Free energy of a spin-1/2 Heisenberg cluster on a ring of 9

Quantum spins a, b, c, d, e, f, g, h, i of size 1/2 have H = ΣJ S·S′ = a·b + b·c + c·d + d·e + e·f + f·g + g·h + h·i + 2 a·i. With ħ and Boltzmann's constant 1, bound F = −T ln Z at T = 1.

Bounds are rounded outwards (lower ones down, upper ones up), and the gaps between them come from the printed numbers.

There are 2⁹ = 512 states. With X = S(S + 1) = 3/4, the means mₙ of Hⁿ over them are m₁ = 0, m₂ = ΣJ²XX′/3 = (8×(3/4)² + 4×(3/4)²)/3 = 9/4 and, with no triangles, m₃ = −ΣJ³XX′/6 = −(8×(3/4)² + 8×(3/4)²)/6 = −3/2. Exact integer traces give the next ones as 423/32, −1575/64, 32295/256, −96243/256.

Adding angular momenta, b·(a + c) ≥ −1, 2 a·i ≥ −3/2, d·(c + e) ≥ −1, f·(e + g) ≥ −1 and h·(g + i) ≥ −1, so H ≥ −11/2. Parallel spins give the ceiling 5/2.

Z/512 is the mean over the spectrum of φ(x) = exp(−x), whose derivatives alternate in sign. A Gauss, Radau or Lobatto rule replaces the spectrum by a few weighted nodes with the same first K moments. It fixes none, one or both of those two ends as nodes, and the others are the roots of an orthogonal polynomial. By Hermite's remainder it overestimates Z if it has a node at −11/2, and otherwise underestimates it.
K = 2: Radau gives (9/130) φ(−11/2) + (121/130) φ(9/22) ≈ 16.94 + 0.62, so F ≥ −9.104.
   Radau gives (25/34) φ(−9/10) + (9/34) φ(5/2) ≈ 1.8085 + 0.0217, so F ≤ −6.842.
K = 3: Lobatto gives (51/1856) φ(−11/2) + 0.7712 φ(−21/46) + (219/1088) φ(5/2) ≈ 6.724 + 1.217 + 0.017, so F ≥ −8.313.
   Gauss, from the roots of 12x² + 8x − 27, gives 0.39153 φ((−2 − √85)/6) + 0.60847 φ((−2 + √85)/6) ≈ 2.540 + 0.183, so F ≤ −7.240.
K = 4: Radau, from the roots of 2336x² − 122x − 4569, gives 0.01029 φ(−11/2) + 0.48386 φ(−1.3727) + 0.5058 φ(1.425) ≈ 2.518 + 1.909 + 0.122, so F ≥ −7.754.
   Radau, from the roots of 544x² + 1126x − 537, gives 0.22787 φ(−2.4696) + 0.6511 φ(0.3997) + (687/5678) φ(5/2) ≈ 2.693 + 0.437 + 0.010, so F ≤ −7.382.
K = 5: Lobatto, from the roots of 77808x² + 100208x − 104583, gives 0.004966 φ(−11/2) + 0.3129 φ(−1.970) + 0.5840 φ(0.6822) + 0.09815 φ(5/2) ≈ 1.215 + 2.244 + 0.295 + 0.008, so F ≥ −7.564.
   Gauss, from the roots of 1832x³ + 3180x² − 8643x − 4407, gives 0.11825 φ(−3.0306) + 0.5373 φ(−0.4539) + 0.3444 φ(1.749) ≈ 2.449 + 0.846 + 0.060, so F ≤ −7.448.
K = 6: Radau, from the roots of x³ + 0.80671x² − 4.6693x − 0.58835, gives 0.002338 φ(−11/2) + 0.18002 φ(−2.5484) + 0.52967 φ(−0.12376) + 0.2880 φ(1.865) ≈ 0.572 + 2.302 + 0.599 + 0.045, so F ≥ −7.497.
   Radau, from the roots of x³ + 3.3281x² − 1.4221x − 3.9773, gives 0.069447 φ(−3.4025) + 0.4165 φ(−1.045) + 0.4445 φ(1.119) + 0.06960 φ(5/2) ≈ 2.086 + 1.184 + 0.145 + 0.006, so F ≤ −7.468.

Twenty traces took 0.1 s. Gaps are relative to −T ln 512 − F, which is 1.24 at the last row's midpoint, and K = 11 is skipped.
K | F ≥ | F ≤ | gap
6 | −7.497 | −7.468 | 2.3%
7 | −7.4812 | −7.4745 | 0.54%
8 | −7.4773 | −7.4759 | 0.11%
9 | −7.47651 | −7.47626 | 0.020%
10 | −7.476361 | −7.476322 | 0.0031%
12 | −7.47633275 | −7.47633202 | 5.9×10⁻⁵%
For the lower bound at K = 6, the bond-by-bond floor −15/2 gives −7.535, and the floor −4.47 from a certified diagonalization gives −7.484.

The susceptibility has χT = tr M²e^(−H/T)/Z, with M = ΣSᶻ. The same rules bound that trace, on the spectrum weighted by M², and it is divided by the opposite bound on Z. The mean of M² over all states is ΣX/3 = 9/4, that of M²H is (2/9)ΣJXX′ = 5/4, and higher powers of H give 5, 133/32, 2973/128, 2795/256. With K = 12:
T | F ≥ | F ≤ | χT ≥ | χT ≤
4 | −25.249 | −25.248 | 1.938 | 1.939
2 | −13.087 | −13.086 | 1.639 | 1.640
1 | −7.477 | −7.476 | 1.142 | 1.143
1/2 | −5.336 | −5.335 | 0.598 | 0.601
1/4 | −4.79 | −4.72 | 0.22 | 0.52